Confinement by zero-point motion across flat valleys

(a) A particle in four dimensions has H = −∇² + V with V = 8x²u² + y²z²/2 + 18y²u² + 18z²u² (ħ²/2m = 1). E₀ is its lowest energy. V vanishes along every axis. Show that the spectrum is discrete all the same, and enclose E₀.
(b) As in (a), with V = 8x²u² + 18y²z² + 18y²u² + 18z²u².

Bounds are rounded outwards (lower ones down, upper ones up), and the constant 1.018 is rounded down. Percentage gaps come from the rounded numbers as printed.

(a) Split each term 2kx²y² of V into equal halves. One borrows a share s of y's kinetic energy, with −s∂²/∂y² + kx²y² ≥ √(sk)|x|, and the other borrows likewise from x. What is left separates, and −μ∂²/∂x² + g|x| ≥ 1.018(μg²)^(1/3) by the first zero of Ai′. That operator has a discrete spectrum, so H has too.

Let x lend 49/100, y lend 1/4, z lend 1/4 and u lend 4/25 to each term that contains it. Then
  x: μ = 1 − (49/100) = 51/100, g = √((4/25)·4) = 4/5, μg² = 204/625
  y: μ = 1 − 2(1/4) = 1/2, g = √((1/4)·(1/4)) + √((4/25)·9) = 1/4 + 6/5 = 29/20, μg² = 841/800
  z: μ = 1 − 2(1/4) = 1/2, g = √((1/4)·(1/4)) + √((4/25)·9) = 1/4 + 6/5 = 29/20, μg² = 841/800
  u: μ = 1 − 3(4/25) = 13/25, g = √((49/100)·4) + √((1/4)·9) + √((1/4)·9) = 7/5 + 3/2 + 3/2 = 22/5, μg² = 6292/625
so E₀ ≥ 1.018[(204/625)^(1/3) + (841/800)^(1/3) + (841/800)^(1/3) + (6292/625)^(1/3)] > 4.96.

Upper bound. Let ψ² be Gaussian with variances (α, β, δ, ε) and mean 0, so that its kinetic energy is 1/(4α) + 1/(4β) + 1/(4δ) + 1/(4ε). Here ⟨V⟩ = 8αε + βδ/2 + 18βε + 18δε. With α = 1/2, β = 1/3, δ = 1/3 and ε = 1/8, E₀ ≤ (1/2 + 3/4 + 3/4 + 2) + (1/2 + 1/18 + 3/4 + 3/4) = 109/18 < 6.06.

So 4.96 ≤ E₀ ≤ 6.06, a gap of 18% of the upper bound.

(b) Let x lend 9/16, y lend 1/4, z lend 1/4 and u lend 9/64 to each term that contains it. Then
  x: μ = 1 − (9/16) = 7/16, g = √((9/64)·4) = 3/4, μg² = 63/256
  y: μ = 1 − 2(1/4) = 1/2, g = √((1/4)·9) + √((9/64)·9) = 3/2 + 9/8 = 21/8, μg² = 441/128
  z: μ = 1 − 2(1/4) = 1/2, g = √((1/4)·9) + √((9/64)·9) = 3/2 + 9/8 = 21/8, μg² = 441/128
  u: μ = 1 − 3(9/64) = 37/64, g = √((9/16)·4) + √((1/4)·9) + √((1/4)·9) = 3/2 + 3/2 + 3/2 = 9/2, μg² = 2997/256
so E₀ ≥ 1.018[(63/256)^(1/3) + (441/128)^(1/3) + (441/128)^(1/3) + (2997/256)^(1/3)] > 6.02.

Upper bound. Here ⟨V⟩ = 8αε + 18βδ + 18βε + 18δε. With α = 1/3, β = 1/6, δ = 1/6 and ε = 1/6, E₀ ≤ (3/4 + 3/2 + 3/2 + 3/2) + (4/9 + 1/2 + 1/2 + 1/2) = 259/36 < 7.20.

So 6.02 ≤ E₀ ≤ 7.20, a gap of 16% of the upper bound.